# A lower bound from sets of anticommuting Pauli strings: 4 electrons in 4 orbitals of the acetaldehyde enolate with its C2–H6 bond stretched to 1.35 Å

The acetaldehyde enolate (C₂H₃O⁻, SMILES C=C[O-], with its heavy atoms numbered from the left), with its C2–H6 bond stretched from 1.14 to 1.35 Å. Bond lengths in Å: C2–O 1.26. We keep 4 electrons in 4 localized RHF/cc-pVDZ orbitals, and freeze the other 20. Filled in the mean field: 1 = σ(C2–H6), 2 = π(C1–C2). Empty: 3 = π*(C1–C2–O), 4 = σ*(C2–H6). Only the repulsion integrals that round to at least 30 millihartree in size are kept, and the mean field of the others is included in h.

H = Σ h_pq E_pq + ½ Σ (pq|rs) (E_pq E_rs − δ_qr E_ps), where E_pq = a†_p↑ a_q↑ + a†_p↓ a_q↓. It is defined by these rounded integrals, in units of 10 millihartree, with h_pq = h_qp and (pq|rs) = (qp|rs) = (rs|pq). Any others are zero.
h11 = −154, h22 = −118, h33 = −94, h44 = −95, h14 = −13, h23 = 11
(11|11) = 60, (11|22) = 30, (11|33) = 38, (11|44) = 56, (22|22) = 46, (22|33) = 41, (22|44) = 32, (33|33) = 50, (33|44) = 43, (44|44) = 58
(14|14) = 15, (23|23) = 10
(11|23) = −7, (22|14) = 6, (22|23) = 4, (33|14) = 11, (33|23) = −5, (44|14) = 4, (44|23) = −9
(14|23) = −3

Proved bounds are rounded outwards, and the gaps between them come from the printed numbers. Means, estimates and other approximate numbers below are rounded one at a time, so a list of them can miss its exact total in the last digit, and one that shows as zero may just be small. The bounds and gains that are used to compare choices come from unrounded coefficients, so a proof with rounded ones can differ from them. Choices that are combined are tuned again together, so their gains do not simply add.

The aim is to bound the lowest energy E with two up and two down electrons from below, mainly by using which terms of H anticommute.

## Pauli strings

Give each spin orbital a qubit, and write a string as its 4 up qubits, a dot and its 4 down qubits. The Jordan–Wigner mapping turns an occupation into (1 − Z)/2, and a hop a†_p a_q + a†_q a_p into (XZ…ZX + YZ…ZY)/2, running from p to q. With fixed numbers of up and down electrons, exchanging X and Y in a half that has an even number of each, as all of ours do, leaves a string's mean unchanged, and so does exchanging the two halves, in a ground state that is even or odd under reversing all spins. So we may add up the coefficients of such equivalent strings, and later use whichever of them is convenient. Then E is the mean, in that ground state, of
−180 + 7.5 ZIII·IIII − 3 IZII·IIII − 48 IIZI·IIII − 57.5 IIIZ·IIII + 15 ZZII·IIII + 19 ZIZI·IIII + 20.5 ZIIZ·IIII + 15 ZIII·ZIII + 15 ZIII·IZII + 19 ZIII·IIZI + 28 ZIII·IIIZ + 15.5 IZZI·IIII + 16 IZIZ·IIII + 11.5 IZII·IZII + 20.5 IZII·IIZI + 16 IZII·IIIZ + 21.5 IIZZ·IIII + 12.5 IIZI·IIZI + 21.5 IIZI·IIIZ + 14.5 IIIZ·IIIZ − 11 XZIX·IIII − 6 XIZX·IIII + 12 XZZX·IIII − 6 XZZX·IZII − 11 XZZX·IIZI − 4 XZZX·IIIZ − 11 IXXI·IIII + 7 ZXXI·IIII + 9 IXXZ·IIII + 7 IXXI·ZIII − 4 IXXI·IZII + 5 IXXI·IIZI + 9 IXXI·IIIZ + 3 XXXX·IIII + 3 XYYX·IIII + 15 XZZX·XZZX − 6 XZZX·IXXI + 10 IXXI·IXXI

Each string P has P² = 1, so 1 ± P = (1 ± P)²/2 is a square. Bounding every string by itself gives E ≥ −180 − 536 = −716.

## A trial state

H is small enough to diagonalize numerically, so we use the ground state and its energy to choose a short trial state, allowing up to nine configurations and 36 determinants in all. For an upper bound, mix these configurations, where |2↑↓0⟩ means a†_1↑ a†_1↓ a†_2↑ a†_3↓ acting on the vacuum, and so on:
φ1 = |2200⟩
φ2 = |0202⟩
φ3 = |2020⟩
φ4 = |↑↑↓↓⟩ − |↑↓↑↓⟩ − |↓↑↓↑⟩ + |↓↓↑↑⟩
φ5 = |2↑↓0⟩ − |2↓↑0⟩
The determinant |2200⟩ has the energy −2·154 − 2·118 + 60 + 46 + 4·30 = −318. By the Slater–Condon rules, the lower triangle of ⟨φi|H + 318|φj⟩ is
φ1: 0
φ2: 15, 124
φ3: 10, 0, 84
φ4: −12, −12, −12, 488
φ5: 2, 0, −16, 16, 90
Take ψ = 50 φ1 − 6 φ2 − 6 φ3 + φ4 − 2 φ5. Then ⟨ψ|H + 318|ψ⟩ = −8424 and ⟨ψ|ψ⟩ = 2584, so E ≤ −318 − 8424/2584 ≤ −321.26.

## Using the numbers of electrons

A term c P wastes |c| + c ⟨P⟩, which we work out, like the later slacks and sums of squares, from unrounded means. In ψ, the strings with only Z waste about 262.2, because they can't all take their best signs at once, and the others waste 132.6. But the numbers of electrons are fixed, so
M↑ = ZIII·IIII + IZII·IIII + IIZI·IIII + IIIZ·IIII
is zero. So we can add ½ (M B + B M) for any B, which is the product M B without the pairs of strings that anticommute. Each string in B adds its coefficient to all its products with a single Z, so it can reduce several of them at once. We can also subtract a product (1 ± P)(1 ± P′) of commuting strings, which is a square, and wastes little if one factor nearly vanishes in ψ. We let B have a constant, each single Z and each hop with a nonzero (pq|rr), and allow every product in which P and P′ are single Z, or are ZZ that share a Z. We expect good multiples to cancel the strings whose signs are wrong for ψ, and to leave large ones with the right sign, as the next step will need those. To find the multiples, we don't use ψ, but look ahead, and tune them for a high bound together with sets of anticommuting strings of any size, with a small penalty on the products. We keep those multiples throughout, though others may suit single strings or pairs better. With multiples that were tuned numerically, together with anticommuting sets, adding
M↑ (14.25 − 9.75 ZIII·IIII − 5.25 IZII·IIII − 9.25 IIZI·IIII − 10.75 IIIZ·IIII − 14.25 IIII·ZIII − 7.5 IIII·IZII − 10.25 IIII·IIZI − 13.75 IIII·IIIZ + 6 XZZX·IIII − 7 IXXI·IIII + 2.5 IIII·XZZX − 7 IIII·IXXI)
and subtracting
0.75(1 + ZIII·IIII)(1 + IIII·ZIII) + 5.5(1 + ZIII·IIII)(1 − IIII·IIZI) + 3(1 + IZII·IIII)(1 + IIII·IZII) + 5.25(1 + IZII·IIII)(1 − IIII·IIIZ) + 1.5(1 − IIZI·IIII)(1 − IIIZ·IIII) + 2.25(1 − IIZI·IIII)(1 − IIII·IIZI) + 0.75(1 − IIIZ·IIII)(1 − IIII·IIIZ) + (1 + IZZI·IIII)(1 + IZII·IZII)
leaves the constant −235 and these strings.

| string | coefficient | mean in ψ |
| --- | --- | --- |
| ZIII·IIII | 14.75 | −0.97 |
| IIZI·IIII | −22.25 | 0.97 |
| IIIZ·IIII | −35 | 0.97 |
| ZIII·IZII | −6.75 | 0.94 |
| IZII·IIZI | 1.75 | −0.99 |
| IIZI·IIIZ | −2.5 | 0.94 |
| XZIX·IIII | −5 | 0.00 |
| XZZX·IIII | 12 | 0.00 |
| XZZX·ZIII | 2.5 | 0.00 |
| XZZX·IZII | −3.5 | 0.00 |
| XZZX·IIZI | −8.5 | 0.00 |
| XZZX·IIIZ | −1.5 | 0.00 |
| IXXI·IIII | −11 | −0.07 |
| IXXZ·IIII | 2 | −0.07 |
| IXXI·IZII | −11 | 0.09 |
| IXXI·IIZI | −2 | −0.09 |
| IXXI·IIIZ | 2 | −0.07 |
| XXXX·IIII | 3 | −0.03 |
| XYYX·IIII | 3 | −0.03 |
| XZZX·XZZX | 15 | −0.23 |
| XZZX·IXXI | −6 | 0.03 |
| IXXI·IXXI | 10 | −0.23 |

The products waste about 0.4. Now the strings with only Z waste about 2.8 and the others 91.6, and bounding each by itself gives E ≥ −235 − 181 = −416.

## Pairs of anticommuting strings

Two strings anticommute when the number of places at which they have different letters, neither of them I, is odd. If all the strings in A = Σ c P anticommute with each other, their cross terms cancel and A² = Σ c². So for any r ≥ √(Σ c²), r + A ≥ (r + A)²/2r ≥ 0, and the whole set costs r in place of Σ |c|. We take r to be that root, rounded up. A small term x that joins a large term z then adds only about x²/2z. So we expect a string whose mean is small to do best with a partner that is large and already has the right sign. A large string can be divided among several sets, and it is best divided in proportion to the sizes of its partners.

Searching numerically through the 135 inequivalent pairs for the best bound, and then dropping any that add little, gives these.

| set | r | slack in ψ |
| --- | --- | --- |
| −5.9 IIIZ·IIII − 5 XZIX·IIII | 7.74 | 2.01 |
| 14.75 ZIII·IIII + 12 XZZX·IIII | 19.02 | 4.67 |
| −4.2 IIIZ·IIII − 3.5 XZZX·IZII | 5.47 | 1.39 |
| −12.15 IIZI·IIII − 11 IXXI·IIII | 16.39 | 5.38 |
| −10.1 IIZI·IIII − 9.2 IXXI·IZII | 13.67 | 3.10 |
| −2.5 IIZI·IIIZ − 2.1 IIZI·XZZX | 3.27 | 0.92 |
| 2.5 XZZX·ZIII − 2.1 IIZI·XZZX | 3.27 | 3.28 |
| 2 IXXZ·IIII − 2 IIZI·IXXI | 2.83 | 2.87 |
| −1.8 IXXI·IZII + 2 IIIZ·IXXI | 2.7 | 2.41 |
| 1.75 IZII·IIZI + 3 XXXX·IIII | 3.48 | 1.66 |
| −2.5 ZIII·IZII + 3 XYYX·IIII | 3.91 | 1.47 |
| −17.8 IIIZ·IIII + 15 XZZX·XZZX | 23.28 | 2.54 |
| −7.1 IIIZ·IIII − 6 XZZX·IXXI | 9.3 | 2.23 |
| −4.25 ZIII·IZII + 5 IXXI·IXXI | 6.57 | 1.44 |
| −4.3 XZZX·IIZI + 5 IXXI·IXXI | 6.6 | 5.46 |

That leaves, outside any set,
−1.5 XZZX·IIIZ
whose sizes add up to 1.5, with a slack of about 1.50 in ψ.
Hence E ≥ −235 − 7.74 − 19.02 − 5.47 − 16.39 − 13.67 − 3.27 − 3.27 − 2.83 − 2.7 − 3.48 − 3.91 − 23.28 − 9.3 − 6.57 − 6.6 − 1.5 = −364.

## Larger sets

The same square shows that the means of anticommuting strings obey the uncertainty relation Σ ⟨P⟩² ≤ 1. The bound above, with its best shares, would be reached if each string had the mean −c/r of its set, or ±1 outside any set. A larger set can help only if those means break the relation. Repeat the numerical search, with sets of any size. Its result includes nine larger sets. The table has the three with the largest r, and for comparison four random sets, cut to their three largest strings. The last column is what each would add alone to the pairs' bound (computed, not proved).

| source | strings | means that reach the bound | their sum of squares | the same sum in ψ | gain |
| --- | --- | --- | --- | --- | --- |
| the search | IIIZ·IIII, XZZX·IIZI, XZZX·IXXI | 0.76, 0.65, 0.64 | 1.42 | 0.94 | 1.7 |
| the search | ZIII·IIII, XZZX·ZIII, XZZX·XZZX | −0.78, −0.76, −0.64 | 1.60 | 1.00 | 1.1 |
| the search | IIZI·IIII, IXXI·IZII, IXXI·IXXI | 0.74, 0.67, −0.76 | 1.58 | 1.00 | 3.3 |
| random | ZIII·IZII, XZIX·IIII, XXXX·IIII | 0.65, 0.64, −0.86 | 1.58 | 0.88 | 0.5 |
| random | IZII·IIZI, IXXI·IIII, IZII·IXXI | −0.50, 0.67, 0.67 | 1.16 | 0.99 | 0.0 |
| random | XZIX·IIII, IIIZ·XZZX, XXXX·IIII | 0.64, 1.00, −0.86 | 2.16 | 0.00 | 1.0 |
| random | IXXI·IZII, IZII·XZZX, IXXI·IXXI | 0.67, 0.64, −0.76 | 1.45 | 0.06 | 1.0 |

In full, that search gives these sets.

| set | r | slack in ψ |
| --- | --- | --- |
| −16.3 IIIZ·IIII + 12 XZZX·IIII | 20.25 | 4.39 |
| −9.7 IIZI·IIII − 8.2 IXXI·IIII | 12.71 | 3.88 |
| −2.5 IIZI·IIIZ − 2.8 IXXI·IIII − 2 IIZI·XZZX | 4.26 | 2.10 |
| −7.9 IIIZ·IIII − 5 XZIX·IIII + 3 XXXX·IIII | 9.82 | 2.06 |
| 1.75 IZII·IIZI + 2 IXXZ·IIII − 2 IIZI·IXXI + 3 XYYX·IIII | 4.48 | 2.70 |
| 9.25 ZIII·IIII + 2.5 XZZX·ZIII + 9.4 XZZX·XZZX | 13.43 | 2.29 |
| 5.5 ZIII·IIII − 1.5 XZZX·IIIZ + 5.6 XZZX·XZZX | 8 | 1.37 |
| −10.8 IIIZ·IIII − 6.5 XZZX·IIZI − 4.7 XZZX·IXXI | 13.46 | 2.84 |
| −2.8 IIZI·IIII + 2 IXXI·IIIZ − 1.3 IXXI·XZZX | 3.68 | 0.80 |
| −9.75 IIZI·IIII − 6.2 IXXI·IZII + 5.6 IXXI·IXXI | 12.84 | 1.60 |
| −6.75 ZIII·IZII − 3.5 XZZX·IZII − 4.8 IZII·IXXI + 4.4 IXXI·IXXI | 10.02 | 2.26 |

Hence E ≥ −235 − 20.25 − 12.71 − 4.26 − 9.82 − 4.48 − 13.43 − 8 − 13.46 − 3.68 − 12.84 − 10.02 = −347.95.

## Result

So −347.95 ≤ E ≤ −321.26 is proved for this Hamiltonian. The window is 26.69 wide (about 267 millihartree). Diagonalizing in floating point gives E ≈ −321.35, which isn't part of the proof.

# The same method for 4 electrons in 4 orbitals of the acetaldehyde enolate with its C2–H6 bond stretched to 1.95 Å

The acetaldehyde enolate (C₂H₃O⁻, SMILES C=C[O-], with its heavy atoms numbered from the left), with its C2–H6 bond stretched from 1.14 to 1.95 Å. Bond lengths in Å: C1–C2 1.35; C2–O 1.26. We keep 4 electrons in 4 localized RHF/cc-pVDZ orbitals, and freeze the other 20. Filled in the mean field: 1 = σ(C2–H6), 2 = π(C1–C2). Empty: 3 = π*(C1–C2–O), 4 = σ*(O–C2–H6). Only the repulsion integrals that round to at least 30 millihartree in size are kept, and the mean field of the others is included in h.

H = Σ h_pq E_pq + ½ Σ (pq|rs) (E_pq E_rs − δ_qr E_ps), where E_pq = a†_p↑ a_q↑ + a†_p↓ a_q↓. It is defined by these rounded integrals, in units of 10 millihartree, with h_pq = h_qp and (pq|rs) = (qp|rs) = (rs|pq). Any others are zero.
h11 = −113, h22 = −112, h33 = −82, h44 = −89, h14 = −9, h23 = 6
(11|11) = 47, (11|22) = 25, (11|33) = 29, (11|44) = 41, (22|22) = 46, (22|33) = 42, (22|44) = 33, (33|33) = 50, (33|44) = 42, (44|44) = 51
(14|14) = 12, (23|23) = 11
(11|14) = −5, (11|23) = −5, (22|14) = 7, (22|23) = 4, (33|14) = 10, (33|23) = −5, (44|14) = 7, (44|23) = −9
(14|23) = −3

The aim is to bound the lowest energy E with two up and two down electrons from below, mainly by using which terms of H anticommute.

## Pauli strings

Give each spin orbital a qubit, and write a string as its 4 up qubits, a dot and its 4 down qubits. With fixed numbers of up and down electrons, exchanging X and Y in a half that has an even number of each, as all of ours do, leaves a string's mean unchanged, and so does exchanging the two halves, in a ground state that is even or odd under reversing all spins. So we may add up the coefficients of such equivalent strings, and later use whichever of them is convenient. Then E is the mean, in that ground state, of
−147 + 0.5 ZIII·IIII − 5.5 IZII·IIII − 50.5 IIZI·IIII − 46.5 IIIZ·IIII + 12.5 ZZII·IIII + 14.5 ZIZI·IIII + 14.5 ZIIZ·IIII + 11.75 ZIII·ZIII + 12.5 ZIII·IZII + 14.5 ZIII·IIZI + 20.5 ZIII·IIIZ + 15.5 IZZI·IIII + 16.5 IZIZ·IIII + 11.5 IZII·IZII + 21 IZII·IIZI + 16.5 IZII·IIIZ + 21 IIZZ·IIII + 12.5 IIZI·IIZI + 21 IIZI·IIIZ + 12.75 IIIZ·IIIZ − 10 XZIX·IIII − 7 XIZX·IIII + 18 XZZX·IIII + 5 XZZX·ZIII − 7 XZZX·IZII − 10 XZZX·IIZI − 7 XZZX·IIIZ − 17 IXXI·IIII + 5 ZXXI·IIII + 9 IXXZ·IIII + 5 IXXI·ZIII − 4 IXXI·IZII + 5 IXXI·IIZI + 9 IXXI·IIIZ + 3 XXXX·IIII + 3 XYYX·IIII + 12 XZZX·XZZX − 6 XZZX·IXXI + 11 IXXI·IXXI

Bounding every string by itself gives E ≥ −147 − 505 = −652.

## A trial state

H is small enough to diagonalize numerically, so we use the ground state and its energy to choose a short trial state, allowing up to nine configurations and 36 determinants in all. For an upper bound, mix these configurations, where |↑20↓⟩ means a†_1↑ a†_2↑ a†_2↓ a†_4↓ acting on the vacuum, and so on:
φ1 = |2200⟩
φ2 = |0202⟩
φ3 = |2020⟩
φ4 = |↑↑↓↓⟩ − |↑↓↑↓⟩ − |↓↑↓↑⟩ + |↓↓↑↑⟩
φ5 = |↑20↓⟩ − |↓20↑⟩
The determinant |2200⟩ has the energy −2·113 − 2·112 + 47 + 46 + 4·25 = −257. By the Slater–Condon rules, the lower triangle of ⟨φi|H + 257|φj⟩ is
φ1: 0
φ2: 12, 84
φ3: 11, 0, 80
φ4: −12, −12, −12, 384
φ5: 0, 24, 0, −16, 92
Take ψ = 50 φ1 − 7 φ2 − 6 φ3 + φ4 + 2 φ5. Then ⟨ψ|H + 257|ψ⟩ = −8876 and ⟨ψ|ψ⟩ = 2597, so E ≤ −257 − 8876/2597 ≤ −260.41.

## Using the numbers of electrons

A term c P wastes |c| + c ⟨P⟩, which we work out, like the later slacks and sums of squares, from unrounded means. In ψ, the strings with only Z waste about 244.9, because they can't all take their best signs at once, and the others waste 146.7. But the numbers of electrons are fixed, so
M↑ = ZIII·IIII + IZII·IIII + IIZI·IIII + IIIZ·IIII
is zero. So we can add ½ (M B + B M) for any B, which is the product M B without the pairs of strings that anticommute. With multiples that were tuned numerically, together with anticommuting sets, adding
M↑ (26 − 5.25 ZIII·IIII − 7.25 IZII·IIII − 7.25 IIZI·IIII − 9.25 IIIZ·IIII − 6.75 IIII·ZIII − 8.25 IIII·IZII − 10.5 IIII·IIZI − 10.5 IIII·IIIZ + 7 XZZX·IIII − 5 IXXI·IIII + 7 IIII·XZZX − 5 IIII·IXXI)
and subtracting
5(1 + ZIII·IIII)(1 + IIII·ZIII) + 2.75(1 + ZIII·IIII)(1 − IIII·IIZI) + 2.25(1 + IZII·IIII)(1 + IIII·IZII) + 2.25(1 + IZII·IIII)(1 − IIII·IIIZ) + 4.5(1 − IIZI·IIII)(1 − IIIZ·IIII) + 2(1 − IIZI·IIII)(1 − IIII·IIZI) + 2.25(1 − IIIZ·IIII)(1 − IIII·IIIZ) + (1 + IZZI·IIII)(1 + IZII·IZII)
leaves the constant −198 and these strings.

| string | coefficient | mean in ψ |
| --- | --- | --- |
| ZIII·IIII | 13.75 | −0.96 |
| IZII·IIII | 13.75 | −0.97 |
| IIZI·IIII | −13.25 | 0.97 |
| IIIZ·IIII | −9.25 | 0.96 |
| ZIZI·IIII | 2 | −0.93 |
| ZIII·IZII | −2.5 | 0.93 |
| ZIII·IIIZ | 3.25 | −0.99 |
| IZII·IIZI | 1.25 | −1.00 |
| XZIX·IIII | −3 | 0.07 |
| XZZX·IIII | 18 | 0.07 |
| XZZX·ZIII | 12 | −0.09 |
| XZZX·IIZI | −3 | 0.07 |
| IXXI·IIII | −17 | 0.00 |
| IXXZ·IIII | 4 | 0.00 |
| IXXI·IZII | −9 | 0.00 |
| IXXI·IIIZ | 4 | 0.00 |
| XXXX·IIII | 3 | −0.03 |
| XYYX·IIII | 3 | −0.03 |
| XZZX·XZZX | 12 | −0.26 |
| XZZX·IXXI | −6 | 0.03 |
| IXXI·IXXI | 11 | −0.23 |

The products waste about 0.8. Now the strings with only Z waste about 2.1 and the others 98.7, and bounding each by itself gives E ≥ −198 − 164 = −362.

## Pairs of anticommuting strings

Searching numerically through the 109 inequivalent pairs for the best bound, and then dropping any that add little, gives these.

| set | r | slack in ψ |
| --- | --- | --- |
| 13.75 ZIII·IIII + 14.6 XZZX·IIII | 20.06 | 7.86 |
| 4.6 IZII·IIII − 4.4 IXXI·IIII | 6.37 | 1.89 |
| −13.25 IIZI·IIII − 12.6 IXXI·IIII | 18.29 | 5.39 |
| 3.25 ZIII·IIIZ + 3.1 ZIII·XZZX | 4.5 | 1.01 |
| 3.4 XZZX·IIII + 3.3 ZIII·XZZX | 4.74 | 4.68 |
| 2.8 XZZX·ZIII − 3 IIZI·XZZX | 4.11 | 3.67 |
| −4.2 IXXI·IZII + 4 IIIZ·IXXI | 5.8 | 5.81 |
| −3 XZIX·IIII + 3 XYYX·IIII | 4.25 | 3.97 |
| −9.25 IIIZ·IIII + 9.4 XZZX·XZZX | 13.19 | 1.84 |
| −2.5 ZIII·IZII + 2.6 XZZX·XZZX | 3.61 | 0.60 |
| 4 IXXZ·IIII − 3.8 XZZX·IXXI | 5.52 | 5.41 |
| −2.3 IXXI·IZII − 2.2 XZZX·IXXI | 3.19 | 3.13 |
| 9.15 IZII·IIII + 8.7 IXXI·IXXI | 12.63 | 1.75 |
| −2.5 IXXI·IZII + 2.3 IXXI·IXXI | 3.4 | 2.88 |
| 2.8 XZZX·ZIII + 3 IIII·XXXX | 4.11 | 3.78 |

That leaves, outside any set,
2 ZIZI·IIII + 1.25 IZII·IIZI
whose sizes add up to 3.25, with a slack of about 0.14 in ψ.
Hence E ≥ −198 − 20.06 − 6.37 − 18.29 − 4.5 − 4.74 − 4.11 − 5.8 − 4.25 − 13.19 − 3.61 − 5.52 − 3.19 − 12.63 − 3.4 − 4.11 − 3.25 = −315.02.

## Larger sets

Repeat the numerical search, with sets of any size. Its result includes seven larger sets. The table has the three with the largest r, and for comparison four random sets, cut to their three largest strings. The last column is what each would add alone to the pairs' bound (computed, not proved).

| source | strings | means that reach the bound | their sum of squares | the same sum in ψ | gain |
| --- | --- | --- | --- | --- | --- |
| the search | ZIII·IIII, XZZX·ZIII, XZZX·XZZX | −0.69, −0.69, −0.71 | 1.45 | 0.99 | 0.6 |
| the search | IZII·IIII, IXXI·IZII, IXXI·IXXI | −0.73, 0.73, −0.69 | 1.53 | 1.00 | 3.1 |
| the search | IIZI·IIII, IXXI·IIIZ, IXXI·XZZX | 0.73, −0.69, 0.69 | 1.47 | 0.94 | 1.4 |
| random | ZIII·IIII, XZIX·IIII, XYYX·IIII | −0.69, 0.71, −0.71 | 1.47 | 0.92 | 1.1 |
| random | ZIII·IIIZ, XZIX·IIII, IXXI·XZZX | −0.73, 0.71, 0.69 | 1.50 | 0.99 | 0.5 |
| random | XZZX·IIZI, IXXZ·IIII, IZII·IXXI | 0.73, −0.73, 0.73 | 1.58 | 0.00 | 1.0 |
| random | XZZX·IIZI, IXXZ·IIII, XZZX·IXXI | 0.73, −0.73, 0.69 | 1.53 | 0.01 | 1.4 |

In full, that search gives these sets.

| set | r | slack in ψ |
| --- | --- | --- |
| 2.7 ZIII·IIII + 3.5 XZZX·IIII | 4.43 | 2.08 |
| −9.25 IIIZ·IIII + 12.3 XZZX·IIII | 15.4 | 7.36 |
| 3.3 IZII·IIII − 4.6 IXXI·IIII | 5.67 | 2.45 |
| −9.15 IIZI·IIII − 12.4 IXXI·IIII | 15.42 | 6.50 |
| 1.1 ZIII·IIIZ + 2.2 XZZX·IIII + 1.3 ZIII·XZZX | 2.79 | 1.73 |
| 2.15 ZIII·IIIZ − 3 XZIX·IIII + 2.4 ZIII·XZZX + 3 XXXX·IIII | 5.33 | 2.70 |
| 11.05 ZIII·IIII + 8.3 XZZX·ZIII + 12 XZZX·XZZX | 18.31 | 3.82 |
| 2 ZIZI·IIII − 1.3 XZZX·IIZI + 1.7 IXXZ·IIII − 2 XZZX·IXXI | 3.55 | 1.55 |
| −4.1 IIZI·IIII + 4 IXXI·IIIZ − 4 IXXI·XZZX | 6.99 | 2.90 |
| 10.45 IZII·IIII − 9 IXXI·IZII + 11 IXXI·IXXI | 17.65 | 5.01 |
| −2.5 ZIII·IZII − 1.7 XZZX·IIZI + 2.3 IIII·IXXZ + 3 IIII·XYYX | 4.85 | 2.33 |

That leaves, outside any set,
1.25 IZII·IIZI
whose sizes add up to 1.25, with a slack of about 0.00 in ψ.
Hence E ≥ −198 − 4.43 − 15.4 − 5.67 − 15.42 − 2.79 − 5.33 − 18.31 − 3.55 − 6.99 − 17.65 − 4.85 − 1.25 = −299.64.

## Result

So −299.64 ≤ E ≤ −260.41 is proved for this Hamiltonian. The window is 39.23 wide (about 392 millihartree). Diagonalizing in floating point gives E ≈ −260.56, which isn't part of the proof.